Casimir bounds for Fe₆ as a Möbius ladder with 3 rungs

All 6 sites are Fe³⁺ (s = 5/2). H = Σ J Sᵢ·Sⱼ over 9 bonds (model values, cm⁻¹):
J = 60 on 1–4, 2–5, 3–6
J = 40 on 1–2, 1–6, 2–3, 3–4, 4–5, 5–6
Bound E₀, the lowest of its 46,656 energies, by splitting H into solvable pieces.

Bounds are rounded outwards (lower ones down, upper ones up). Gaps, the slack and its shares come from the printed numbers.

If H is a sum of pieces, E₀ is at least the sum of their lowest eigenvalues. S(A) sums the spins on the sites A, so S(A)² = Σ s(s+1) + 2Σ Sᵢ·Sⱼ. Two such spins of sizes a and b, coupled to c (written a ⊗ b → c), have S(A)·S(B) = [c(c+1) − a(a+1) − b(b+1)]/2. Images are under the 12 symmetries generated by (2 6)(3 5) and (1 2 3 4 5 6).

Minimizing each bond, E₀ ≥ −6×40×(5/2)×(5/2 + 1) − 3×60×(5/2)×(5/2 + 1) = −3675. That would need S₁·S(2,4,6) = −3×8.75 = −26.25, below its minimum −21.25.

A star is a site with some of its neighbours. A linear program shares the couplings among stars:
  10 S₁·S(2,4,6) ≥ −10×(5/2)×(15/2 + 1) = −212.5; likewise S₂·S(1,3,5), S₃·S(2,4,6), S₄·S(1,3,5), S₅·S(2,4,6) and S₆·S(1,3,5)
  10 S₁·S(2,4) ≥ −10×(5/2)×(5 + 1) = −150 [12 images]
Pairs in several pieces get their full J: 4×10 = 40 on 1–2; 6×10 = 60 on 1–4 (and pairs equivalent by symmetry). So E₀ ≥ −6×212.5 − 12×150 = −3075. Bicliques such as S(1,3,5)·S(2,4,6) gain nothing.

Any state's mean energy bounds E₀ from above. A collinear state with 2, 4, 6 down satisfies every bond and gives −3×375 − 6×250 = −2625. In a coupled state Sᵢ acts as gᵢS(A) (projection theorem), with g = 1 at first. Joining A to B adds the energy K times the product S(A)·S(B), where K = Σ J gᵢgⱼ over the bonds between them:
  Align S(1,3,5) to 15/2: g = 1/3.
  Align S(2,4,6) to 15/2: g = 1/3.
  S(1,3,5) with S(2,4,6), 15/2 ⊗ 15/2 → 0: product (0 − 63.75 − 63.75)/2 = −63.75, K = 6×40×(1/3)×(1/3) + 3×60×(1/3)×(1/3) = 140/3, energy −2975.
So E₀ ≤ −2975, with S = 0.

method | certified E₀ | relative gap to −2983.28
9 bonds | ≥ −3675.0 | 23%
+ 24 stars | ≥ −3075.0 | 3.1%
+ 16 bicliques | ≥ −3075.0 | 3.1%
+ mixtures of S(A)², S(B)², S(A)·S(B) (<0.1 s) | ≥ −3075.0 | 3.1%
SDP, ⟨O†O⟩ ≥ 0 for O linear in the spins (3 moments, <0.1 s) | ≥ −3675.1 | 23%
SDP, O quadratic (20 moments, <0.1 s) | ≥ −2983.77 | 0.016%
collinear | ≤ −2625.0 | 12%
coupled | ≤ −2975.0 | 0.28%
diagonalization (blocks ≤ 609, 0.5 s) | −2983.29 to −2983.28 | 0

Uncertified ⟨Sᵢ·Sⱼ⟩, averaged over images, in the ground state (coupled state in brackets): −6.92 (−7.08) on 1–2, −7.34 (−7.08) on 1–4. The last split's slack, −2983.28 + 3075 = 91.72, divides among its pieces by how far their means in that state (from unrounded correlations) exceed their minima:
piece | mean | minimum | share with images
10 S₁·S(2,4) | −142.66 | −150 | 96%
10 S₁·S(2,4,6) | −211.90 | −212.5 | 4%

Diagonalization finds S = 0 for the ground state. It puts other total spins, led by 1, above −2936.5, so at least 46.78 cm⁻¹ higher.